Lower bounds from smaller clusters, for a biexciton with hole masses 5 and 2 and electron masses 10 and 1 in a plane

Four point charges move in a continuous plane, with H = Σ pᵢ²/2mᵢ + Σᵢ<ⱼ qᵢqⱼ/rᵢⱼ and ħ = 1. Particles 1 to 4 have charges −1, +1, +1, −1 and masses 10, 5, 2, 1. E is the bottom of the spectrum, at zero total momentum. Labels such as 12 name groups of particles. Bound E by splitting H.

Bounds are rounded outwards (lower ones down, upper ones up). Gaps, and percentages of them, come from the printed numbers.

If H is split into pieces, E is at least the sum of their ground energies. An attraction −g/r with kinetic energy νk²/2, where the momentum k is conjugate to the separation, has the ground energy −2g²/ν. An isolated pair has ν = 1/mᵢ + 1/mⱼ:
attracting pairs | g | ν | energy alone
12 | 1 | 0.3 | −20/3
13 | 1 | 0.6 | −10/3
24 | 1 | 1.2 | −5/3
34 | 1 | 1.5 | −4/3

Drop the repulsions (14, 23) and divide each particle's kinetic energy equally among its attractions. Rounded down, the pairs get ν₁₂ = 0.15; ν₁₃ = 0.3; ν₂₄ = 0.6; ν₃₄ = 0.75, so E ≥ −2[1/0.15 + 1/0.3 + 1/0.6 + 1/0.75] = −26.000. Better, particle 1 gives all to 12; 2 gives all to 12; 3 gives all to 13; 4 gives 0.5 to 24 and 0.5 to 34. Then ν₁₂ = 0.3; ν₁₃ = ν₂₄ = ν₃₄ = 0.5, and E ≥ −2[1/0.3 + 3 × 1/0.5] ≥ −18.667.

At zero total momentum p₁ can be eliminated, and any combination Σcₙpₙ with cⱼ − cᵢ = 1 (and c₁ = 0) is conjugate to the separation of i and j. A semidefinite program picks
k₁₂ = p₂ + 0.25p₃ + 0.45p₄, ν₁₂ = 0.289
k₁₃ = 0.08p₂ + p₃ + 0.31p₄, ν₁₃ = 0.505
k₂₄ = −0.09p₂ + 0.11p₃ + 0.91p₄, ν₂₄ = 0.72
k₃₄ = 0.03p₂ − 0.29p₃ + 0.71p₄, ν₃₄ = 0.78
To three decimals, Σνk² is 0.299p₂² + 0.597p₃² + 1.096p₄² + 0.197p₂·p₃ + 0.2p₂·p₄ + 0.201p₃·p₄, and twice the kinetic energy is 0.3p₂² + 0.6p₃² + 1.1p₄² + 0.2p₂·p₃ + 0.2p₂·p₄ + 0.2p₃·p₄. Unrounded, the latter minus the former is positive semidefinite. So E ≥ −2[1/0.289 + 1/0.505 + 1/0.72 + 1/0.78] ≥ −16.223.

A triple can also keep part of a repulsion. Each takes a positive part of the kinetic form, which fixes its three ν (rounded here, with their shares of the isolated values; the rest of each is spent in triples that lack that pair). Its energy is at least inf (hφ)/φ for its Hamiltonian h and any φ > 0 (Barta). Here log φ is a polynomial of 255 terms in compactified distances, and Bernstein expansions verify the infimum. With optimized shares:
123: potential −0.57/r₁₂ − 0.87/r₁₃ + 0.91/r₂₃, with ν₁₂ = 0.1681 (56%), ν₁₃ = 0.3887 (65%), ν₂₃ = 0.2964 (42%). Its pair 13 alone would have −3.895, and the triple is above −3.9615.
124: potential −0.43/r₁₂ − 0.86/r₂₄ + 0.83/r₁₄, with ν₁₂ = 0.1314 (44%), ν₂₄ = 0.5096 (42%), ν₁₄ = 0.2584 (23%). Its pair 24 alone would have −2.903, and the triple is above −2.9510.
134: potential −0.13/r₁₃ − 0.54/r₃₄ + 0.17/r₁₄, with ν₁₃ = 0.1499 (25%), ν₃₄ = 0.6814 (45%), ν₁₄ = 0.2200 (20%). Its pair 34 alone would have −0.8559, and the triple is above −0.8728.
234: potential −0.14/r₂₄ − 0.46/r₃₄ + 0.09/r₂₃, with ν₂₄ = 0.3980 (33%), ν₃₄ = 0.6349 (42%), ν₂₃ = 0.0417 (6.0%). Its pair 34 alone would have −0.6666, and the triple is above −0.8187, by a smaller φ of 71 terms.
So E ≥ −3.9615 − 2.9510 − 0.8728 − 0.8187 ≥ −8.604.

From above, 200 correlated Gaussians give E ≤ −8.020, in ball arithmetic. Relative to that energy:
pieces | E ≥ | gap | seconds
pairs, equal shares | −26.000 | 224% | –
pairs, tuned shares | −18.667 | 133% | –
pairs, mixed momenta | −16.223 | 102% | 0.02
triples | −8.604 | 7.3% | 210
Thus −8.604 ≤ E ≤ −8.020, from the row for triples. Triples close 93% of the gap that pairs leave.

The rest is uncertified. The triples' own trial energies add up to −8.413, so up to about 33% of their gap comes from bounding them, and the rest from the splitting. With the repulsions dropped, the best triples would give about −15.7. In the Gaussian state the repulsion is 0.994 (14) and 1.11 (23), or 26% of the pairs' gap of 8.203. Each triple's mean in that state exceeds its bound. The last column is the loss, relative to |E|, of the best splitting without that triple and its copies.
triple | mean | excess, over all copies | loss without it
123 | −3.7991 | 0.1624 | 29%
124 | −2.7356 | 0.2154 | 16%
134 | −0.7984 | 0.0744 | 2.0%
234 | −0.6875 | 0.1312 | 1.6%

The relaxations' optimal ⟨1/r⟩, beside the Gaussian state's:
pairs | coupling | pairs' optimum | triples' optimum | Gaussians
12 | −1 | 13.8 | 12 | 13.1
13 | −1 | 7.92 | 3.0 | 1.28
14 | +1 | dropped | 1.6 | 0.994
23 | +1 | dropped | 1.8 | 1.11
24 | −1 | 5.56 | 2.3 | 1.05
34 | −1 | 5.13 | 3.0 | 2.66